Anticommutation bounds for the Kitaev–Ising model on a 12-site fragment of the honeycomb lattice

With Pauli matrices X, Y, Z on 12 sites, H is the sum of
−ZᵢZⱼ − 2XᵢXⱼ on i–j = 1–5, 2–6, 7–8, 10–11
−ZᵢZⱼ − 2YᵢYⱼ on i–j = 2–3, 4–8, 5–6, 7–11
−3ZᵢZⱼ on i–j = 3–7, 5–9, 6–10, 8–12
Bound its lowest eigenvalue E₀.

Bounds, including those on the stars' eigenvalues, are rounded outwards (lower ones down, upper ones up). Percentages come from the printed bounds.

The 20 terms alone give E₀ ≥ −8×1 − 8×2 − 4×3 = −36. If strings P anticommute in pairs, (Σ cP)² = Σ c². Split H into such groups, and add up their minima:
  −2X₁X₅ − 2Y₅Y₆ − 3Z₅Z₉ ≥ −√17
  −2X₂X₆ − Z₂Z₃ ≥ −√5
  −2X₇X₈ − 2Y₄Y₈ − 3Z₈Z₁₂ ≥ −√17
  −Z₁₀Z₁₁ − 2Y₇Y₁₁ ≥ −√5
  −2X₁₀X₁₁ − 3Z₆Z₁₀ ≥ −√13
  −2Y₂Y₃ − 3Z₃Z₇ ≥ −√13
  the 6 terms left, one by one, ≥ −6
So E₀ ≥ −6×1 − 2×√17 − 2×√5 − 2×√13 ≥ −25.930.

Halving some terms between two groups does better:
  −Z₁Z₅ ≥ −1
  −X₁X₅ − Z₅Z₆ ≥ −√2
  −X₁X₅ − Y₅Y₆ − 3Z₅Z₉ ≥ −√11
  −Z₂Z₆ − Y₂Y₃ ≥ −√2
  −X₂X₆ − Z₂Z₃ ≥ −√2
  −X₂X₆ − Y₅Y₆ − 1.5Z₆Z₁₀ ≥ −√4.25
  −Z₇Z₈ − Y₄Y₈ ≥ −√2
  −X₇X₈ − Y₄Y₈ − 3Z₈Z₁₂ ≥ −√11
  −X₇X₈ − Y₇Y₁₁ − 1.5Z₃Z₇ ≥ −√4.25
  −Z₁₀Z₁₁ − Y₇Y₁₁ ≥ −√2
  −X₁₀X₁₁ − Z₇Z₁₁ ≥ −√2
  −X₁₀X₁₁ − 1.5Z₆Z₁₀ ≥ −√3.25
  −Y₂Y₃ − 1.5Z₃Z₇ ≥ −√3.25
  −Z₄Z₈ ≥ −1
So E₀ ≥ −2×1 − 6×√2 − 2×√11 − 2×√4.25 − 2×√3.25 ≥ −24.848.

Or split H into stars, each with half of each of one site's bonds. Their lowest eigenvalues are at least −1.5 for {1,4,9,12}, −2.001 for {2,11}, −2.303 for {3,10} and −2.95 for {5,6,7,8}, so E₀ ≥ −26.408.

From above, take a stabilizer state with Z₁Z₅ = Z₂Z₆ = Z₇Z₈ = Z₁₀Z₁₁ = Z₂Z₃ = Z₄Z₈ = Z₅Z₆ = Z₇Z₁₁ = Z₃Z₇ = Z₅Z₉ = Z₈Z₁₂ = +1. Then Z₆Z₁₀ = Z₂Z₆·Z₁₀Z₁₁·Z₂Z₃·Z₇Z₁₁·Z₃Z₇ = +1. The other 8 terms average 0, as each anticommutes with one of these (X₁X₅ with Z₅Z₆, X₂X₆ with Z₂Z₃, X₇X₈ with Z₄Z₈, X₁₀X₁₁ with Z₇Z₁₁, Y₂Y₃ with Z₂Z₆, Y₄Y₈ with Z₇Z₈, Y₅Y₆ with Z₁Z₅, Y₇Y₁₁ with Z₇Z₈). So E₀ ≤ −4×3 − 8×1 = −20.

A Lanczos vector on 4096 states certifies E₀ ≤ −23.18790. Relative to that upper bound, the groups are 7.2% off, the stars 14% and the stabilizer state 14%. A moment bound minimizes ⟨H⟩ requiring only ⟨O†O⟩ ≥ 0, for O in the span of 1 and:
  the 36 single Paulis (106 moments after symmetry): no gain over −36
  the 20 terms, knowing only which anticommute (Lovász): E₀ ≥ −24.284, 4.7% off
  the terms, with their true products (182 moments): E₀ ≥ −24.284, 4.7% off
  + all strings on a site or bond (588 moments, 0.1 s): E₀ ≥ −23.468, 1.2% off
  + products of touching terms (1183 moments, 0.8 s): E₀ ≥ −23.208, 0.087% off
  + products of any two terms (3769 moments, 17 s): E₀ ≥ −23.18801, <0.001% off

Uncertified means of each type of term:
term | Lovász | last relaxation | a ground state
ZZ on 1–5, 2–6, 7–8, … | 0.866 | 0.885 | 0.886
XX | 0.485 | 0.380 | 0.380
ZZ on 2–3, 4–8, 5–6, … | 0.866 | 0.885 | 0.885
YY | 0.485 | 0.380 | 0.380
ZZ on 3–7, 5–9, 6–10, … | 0.799 | 0.836 | 0.836